Which solvable potential comes closest to an algebraically screened charge?

In the continuum in three dimensions, H = −½∇² + V(r) in atomic units, with V(r) = −1/(r(1 + 0.01r)³). With n radial nodes, bound the levels (n = 1, ℓ = 0), (n = 0, ℓ = 2), (n = 1, ℓ = 1) and (n = 2, ℓ = 0) by pointwise comparison with solvable potentials. Errors, in brackets, are relative to the binding energy.

Bounds are rounded outwards (lower ones down, upper ones up). Errors and the gap come from the printed numbers.

Let U be V plus the centrifugal term. If U − W ≥ c everywhere, min–max puts each level above c plus W's level, and U − W ≤ c puts it below. Each c is proved in interval arithmetic, for rounded parameters. Only some of the forms tried are listed. On each side the last is the best, leaving aside any that barely improves on a simpler one. Errors are measured from the middle of the node count's interval.

For n = 1, ℓ = 0, U = −1/(r(1 + 0.01r)³), and a validated node count gives −0.0982395 < E < −0.0982394.
- The Coulomb form, W = ½[s(s − 1)/r² − b/r], has the level ½[−b²/(2n + 2s)²]. With s = 1 and b = 2: W = −1/r and U − W ≥ 0, tightest at r = ∞. Adding ½[−(2/4)²] ≈ −0.12500 gives E ≥ −0.1250 (27%).
- Kratzer, with s = 0.94 and b = 1.89: W = −0.0282/r² − 0.945/r and U − W ≥ 0, tightest at r = ∞. Adding ½[−(1.89/3.88)²] ≈ −0.11864 gives E ≥ −0.1187 (21%).
- The Eckart form, W = ½[s(s − 1)α²/sinh²(αr) − bα coth(αr)], has the level ½[−b²/(2n + 2s)² − α²(n + s)²] if b > 2α(n + s)². With α = 0.039, s = 1 and b = 2: W = −0.039 coth(0.039r) and U − W ≥ 0.0297593, tightest at r ≈ 5.5. Adding ½[−(2/4)² − 0.078²] ≈ −0.1280420 gives E ≥ −0.098283 (0.044%).
- Coulomb, with s = 1 and b = 1.98: W = −0.99/r and U − W ≤ 0.025269, tightest at r ≈ 4.4. Adding ½[−(1.98/4)²] ≈ −0.122513 gives E ≤ −0.09724 (1.0%).
- Eckart, with α = 0.027, s = 1 and b = 1.99: W = −0.026865 coth(0.027r) and U − W ≤ 0.027471, tightest at r ≈ 4.2. Adding ½[−(1.99/4)² − 0.054²] ≈ −0.125211 gives E ≤ −0.09774 (0.51%).
- From above, the search found no gain from moving s away from 1 in the Coulomb form.
The gap is 0.55%. This is how far the two best curves lie from U:
r | 0.72 | 3.8 | 5.8 | 8.5 | 12
probability inside r | 2% | 14% | 49% | 85% | 98%
Eckart, below | 0.000179 | 0.000021 | 0.000001 | 0.000059 | 0.000256
Eckart, above | 0.004668 | 0.000012 | 0.000104 | 0.000471 | 0.000988

For n = 0, ℓ = 2, U = −1/(r(1 + 0.01r)³) + 3/r², and a validated node count gives −0.0309095 < E < −0.0309094.
- Eckart, with α = 0.033, s = 2.98 and b = 1.96: W = 0.0032127678/sinh²(0.033r) − 0.03234 coth(0.033r) and U − W ≥ 0.027938, tightest at r ≈ 8.0. Adding ½[−(1.96/5.96)² − 0.09834²] ≈ −0.0589095 gives E ≥ −0.030972 (0.20%).
- Coulomb, with s = 3 and b = 1.92: W = 3/r² − 0.96/r and U − W ≤ 0.020879, tightest at r ≈ 9.5. Adding ½[−(1.92/6)²] ≈ −0.051200 gives E ≤ −0.03032 (1.9%).
- Eckart, with α = 0.026, s = 3 and b = 1.96: W = 0.002028/sinh²(0.026r) − 0.02548 coth(0.026r) and U − W ≤ 0.025742, tightest at r ≈ 9.3. Adding ½[−(1.96/6)² − 0.078²] ≈ −0.056398 gives E ≤ −0.03065 (0.84%).

For n = 1, ℓ = 1, U = −1/(r(1 + 0.01r)³) + 1/r², and a validated node count gives −0.0317093 < E < −0.0317092.
- Kratzer, with s = 1.69 and b = 1.57: W = 0.58305/r² − 0.785/r and U − W ≥ 0, tightest at r ≈ 4.0 and ∞. Adding ½[−(1.57/5.38)²] ≈ −0.04258 gives E ≥ −0.0426 (34%).
- Eckart, with α = 0.033, s = 1.99 and b = 1.98: W = 0.00107271945/sinh²(0.033r) − 0.03267 coth(0.033r) and U − W ≥ 0.0278763, tightest at r ≈ 16. Adding ½[−(1.98/5.98)² − 0.09867²] ≈ −0.0596827 gives E ≥ −0.031807 (0.31%).
- Coulomb, with s = 2 and b = 1.92: W = 1/r² − 0.96/r and U − W ≤ 0.02088, tightest at r ≈ 9.5. Adding ½[−(1.92/6)²] ≈ −0.05120 gives E ≤ −0.0303 (4.4%).
- Eckart, with α = 0.026, s = 2 and b = 1.97: W = 0.000676/sinh²(0.026r) − 0.02561 coth(0.026r) and U − W ≤ 0.025892, tightest at r ≈ 7.8. Adding ½[−(1.97/6)² − 0.078²] ≈ −0.056943 gives E ≤ −0.03105 (2.1%).

For n = 2, ℓ = 0, U = −1/(r(1 + 0.01r)³), and a validated node count gives −0.032106 < E < −0.032105.
- Kratzer, with s = 0.89 and b = 1.85: W = −0.04895/r² − 0.925/r and U − W ≥ 0, tightest at r ≈ 1.3 and ∞. Adding ½[−(1.85/5.78)²] ≈ −0.05122 gives E ≥ −0.0513 (60%).
- Eckart, with α = 0.035, s = 1 and b = 2: W = −0.035 coth(0.035r) and U − W ≥ 0.028843, tightest at r ≈ 14. Adding ½[−(2/6)² − 0.105²] ≈ −0.061068 gives E ≥ −0.03223 (0.39%).
- Coulomb, with s = 1 and b = 1.92: W = −0.96/r and U − W ≤ 0.02088, tightest at r ≈ 9.5. Adding ½[−(1.92/6)²] ≈ −0.05120 gives E ≤ −0.0303 (5.6%).
- Eckart, with α = 0.026, s = 1 and b = 1.97: W = −0.02561 coth(0.026r) and U − W ≤ 0.025668, tightest at r ≈ 7.8 and ∞. Adding ½[−(1.97/6)² − 0.078²] ≈ −0.056943 gives E ≤ −0.03127 (2.6%).

By these comparisons, the step from (n = 2, ℓ = 0) up to (n = 1, ℓ = 1) is between −0.0006 and 0.0012, which leaves their order open.